Lower bounds from smaller clusters, for charges (−2, +3, +3, −2) of masses (10, 2, 1, 1)

Four point charges move in continuous three-dimensional space, with H = Σ pᵢ²/2mᵢ + Σᵢ<ⱼ qᵢqⱼ/rᵢⱼ and ħ = 1. Particles 1 to 4 have charges −2, +3, +3, −2 and masses 10, 2, 1, 1. E is the bottom of the spectrum, at zero total momentum. Labels such as 12 name groups of particles. Bound E by splitting H.

Bounds are rounded outwards (lower ones down, upper ones up). Gaps, and percentages of them, come from the printed numbers.

If H is split into pieces, E is at least the sum of their ground energies. An attraction −g/r with kinetic energy νk²/2, where the momentum k is conjugate to the separation, has the ground energy −g²/(2ν). An isolated pair has ν = 1/mᵢ + 1/mⱼ:
attracting pairs | g | ν | energy alone
12 | 6 | 0.6 | −30
13 | 6 | 1.1 | −16.36
24 | 6 | 1.5 | −12
34 | 6 | 2 | −9

Drop the repulsions (14, 23) and divide each particle's kinetic energy equally among its attractions. Rounded down, the pairs get ν₁₂ = 0.3; ν₁₃ = 0.55; ν₂₄ = 0.75; ν₃₄ = 1, so E ≥ −½[36/0.3 + 36/0.55 + 36/0.75 + 36/1] ≥ −134.73. Better, particle 1 gives all to 12; 2 gives all to 12; 3 gives 0.67 to 13 and 0.33 to 34; 4 gives 0.67 to 24 and 0.33 to 34. Then ν₁₂ = 0.6; ν₁₃ = ν₂₄ = 0.67; ν₃₄ = 0.66, and E ≥ −½[36/0.6 + 2 × 36/0.67 + 36/0.66] ≥ −111.01.

At zero total momentum p₁ can be eliminated, and any combination Σcₙpₙ with cⱼ − cᵢ = 1 (and c₁ = 0) is conjugate to the separation of i and j. A semidefinite program picks
k₁₂ = p₂ + 0.17p₃ + 0.38p₄, ν₁₂ = 0.55
k₁₃ = 0.07p₂ + p₃ + 0.26p₄, ν₁₃ = 0.846
k₂₄ = −0.2p₂ + 0.15p₃ + 0.8p₄, ν₂₄ = 0.966
k₃₄ = 0.05p₂ − 0.44p₃ + 0.56p₄, ν₃₄ = 1.096
To three decimals, Σνk² is 0.596p₂² + 1.096p₃² + 1.099p₄² + 0.199p₂·p₃ + 0.201p₂·p₄ + 0.203p₃·p₄, and twice the kinetic energy is 0.6p₂² + 1.1p₃² + 1.1p₄² + 0.2p₂·p₃ + 0.2p₂·p₄ + 0.2p₃·p₄. Unrounded, the latter minus the former is positive semidefinite. So E ≥ −½[36/0.55 + 36/0.846 + 36/0.966 + 36/1.096] ≥ −89.07.

A triple can also keep part of a repulsion. Each takes a positive part of the kinetic form, which fixes its three ν (rounded here, with their shares of the isolated values; the rest of each is spent in triples that lack that pair). Its energy is at least inf (hφ)/φ for its Hamiltonian h and any φ > 0 (Barta). Here log φ is a polynomial of 255 terms in compactified distances, and Bernstein expansions verify the infimum. With optimized shares:
123: potential −3.96/r₁₂ − 5.28/r₁₃ + 5.22/r₂₃, with ν₁₂ = 0.3894 (65%), ν₁₃ = 0.6923 (63%), ν₂₃ = 0.6990 (47%). Its pair 12 alone would have −20.14, and the triple is above −20.317.
124: potential −2.04/r₁₂ − 3.06/r₂₄ + 3.16/r₁₄, with ν₁₂ = 0.2102 (35%), ν₂₄ = 0.4729 (32%), ν₁₄ = 0.0707 (6.4%). Its pair 12 alone would have −9.899, and the triple is above −9.988.
134: potential −0.72/r₁₃ − 1.14/r₃₄ + 0.84/r₁₄, with ν₁₃ = 0.2217 (20%), ν₃₄ = 0.3525 (18%), ν₁₄ = 0.0253 (2.3%). Its pair 34 alone would have −1.843, and the triple is above −1.856.
234: potential −2.94/r₂₄ − 4.86/r₃₄ + 3.78/r₂₃, with ν₂₄ = 0.7623 (51%), ν₃₄ = 1.4913 (75%), ν₂₃ = 0.1459 (9.7%). Its pair 34 alone would have −7.919, and the triple is above −7.980.
So E ≥ −20.317 − 9.988 − 1.856 − 7.980 ≥ −40.15.

From above, the separately calculated fragments 12 + 34 give E ≤ −39.00, which 200 correlated Gaussians don't improve. Relative to that energy:
pieces | E ≥ | gap | seconds
pairs, equal shares | −134.73 | 245% | –
pairs, tuned shares | −111.01 | 185% | –
pairs, mixed momenta | −89.07 | 128% | 0.04
triples | −40.15 | 2.9% | 76
Thus −40.15 ≤ E ≤ −39.00, from the row for triples. Triples close 98% of the gap that pairs leave.

The rest is uncertified. The triples' own trial energies add up to −39.80, so up to about 30% of their gap comes from bounding them, and the rest from the splitting. With the repulsions dropped, the best triples would give about −86.3. The last column is the loss, relative to |E|, of the best splitting without that triple and its copies.
triple | loss without it
123 | 36%
124 | 19%
134 | 2.4%
234 | 22%